Ground-state positivity for a cluster–Ising model on a strip of three triangles

Each site has a spin ½ with Pauli matrices X, Y, Z, and a string is a product of these. Without a trial state, bound ⟨O⟩ from below in every ground state, for
  (a) H = −2X₁Z₂Z₃ − Z₁X₂Z₃Z₄ − 3Z₁Z₂X₃Z₄Z₅ − Z₂Z₃X₄Z₅ − 2Z₃Z₄X₅ − Y₁Y₂ − 2Y₁Y₃ − Y₂Y₃ − Y₂Y₄ − Y₃Y₄ − 2Y₃Y₅ − Y₄Y₅
    O = Z₃Z₄X₅
  (b) H = −2X₁Z₂Z₃ − 2Z₁X₂Z₃Z₄ − 2Z₁Z₂X₃Z₄Z₅ − 2Z₂Z₃X₄Z₅ − 2Z₃Z₄X₅ − Y₁Y₂ − Y₁Y₃ − Y₂Y₃ − Y₂Y₄ − Y₃Y₄ − Y₃Y₅ − Y₄Y₅
    O = Z₂Z₃X₄Z₅

Lower bounds are rounded down. Percentages come from the rounded numbers as printed.

(a) No operator A can lower a ground state's energy E₀, so ⟨A†[H, A]⟩ = ⟨A†(H − E₀)A⟩ ≥ 0. Write Re for the Hermitian part. Squares have nonnegative means in any state. Take
  A₁ = 2Y₂Y₃ − iY₂X₃Z₄X₅
    [H, A₁] = 8iY₂X₃Z₄X₅ − 4Y₂Y₃ + 4Y₁Y₂Z₃Z₄X₅ + 2Z₃Z₄X₅ − 2X₃X₄X₅
    Re(A₁†[H, A₁]) = −16 + 20Z₃Z₄X₅ + 4Y₁Y₃ + 2Y₂Y₃ + 2Y₂Y₄
  A₂ = 9Y₃ − 4iX₃Z₄X₅ − 4Y₁ − 2Y₂ − 2Y₂Y₃Y₄
    A₂†A₂ = 121 − 72Z₃Z₄X₅ − 72Y₁Y₃ − 36Y₂Y₃ − 36Y₂Y₄ + 16Y₁Y₂ + 16Y₁Y₂Y₃Y₄ + 8Y₃Y₄
Let W = 18Re(A₁†[H, A₁]) + A₂†A₂, and compare it with O term by term:
operator | coefficient in W | in 288·O
Z₃Z₄X₅ | 18·20 − 72 = 288 | 288
Y₁Y₃ | 18·4 − 72 = 0 | 0
Y₂Y₃ | 18·2 − 36 = 0 | 0
Y₂Y₄ | 18·2 − 36 = 0 | 0
Y₁Y₂ | 16 | 0
Y₁Y₂Y₃Y₄ | 16 | 0
Y₃Y₄ | 8 | 0
1 | 18·(−16) + 121 = −167 | 0
So 288·O = W + 167 − 16Y₁Y₂ − 16Y₁Y₂Y₃Y₄ − 8Y₃Y₄. As ⟨W⟩ ≥ 0 and no string's mean exceeds 1 in size, ⟨O⟩ ≥ (167 − 16 − 16 − 8)/288 = 127/288 ≥ 0.4409.

Numerically (uncertified) the mean is 0.485, of which the bound proves 91%.

(b) A commutator with H has mean 0 in any eigenstate. Take
  A₁ = 4Y₁Y₂ − 3iY₁X₂Z₃X₄Z₅
    [H, A₁] = 16iY₁X₂Z₃X₄Z₅ − 12Y₁Y₂ + 6Z₂Z₃X₄Z₅ − 6X₂X₃X₄Z₅
    Re(A₁†[H, A₁]) = −96 + 100Z₂Z₃X₄Z₅ + 18Y₁Y₂ + 18Y₁Y₃
  A₂ = 3Y₂ − 3iX₂Z₃X₄Z₅ − 3Y₁Y₂Y₃ + Y₃
    A₂†A₂ = 28 − 18Z₂Z₃X₄Z₅ − 18Y₁Y₃ + 6Y₂Y₃ + 6X₂X₃X₄Z₅ − 6Y₁Y₂
  i[H, Y₁X₂Z₃X₄Z₅]/2 = 2Y₁Y₂ − Z₂Z₃X₄Z₅ + X₂X₃X₄Z₅, whose mean is 0
Let W = 11Re(A₁†[H, A₁]) + 11A₂†A₂ − 66(i[H, Y₁X₂Z₃X₄Z₅]/2):
operator | in W | in 968·O
Z₂Z₃X₄Z₅ | 11·100 + 11·(−18) − 66·(−1) = 968 | 968
Y₁Y₂ | 11·18 + 11·(−6) − 66·2 = 0 | 0
Y₁Y₃ | 11·18 + 11·(−18) = 0 | 0
Y₂Y₃ | 11·6 = 66 | 0
X₂X₃X₄Z₅ | 11·6 − 66 = 0 | 0
1 | 11·(−96) + 11·28 = −748 | 0
So 968·O = W + 748 − 66Y₂Y₃. Thus ⟨O⟩ ≥ (748 − 66)/968 = 31/44 ≥ 0.7045.

Numerically the mean is 0.760, of which the bound proves 93%.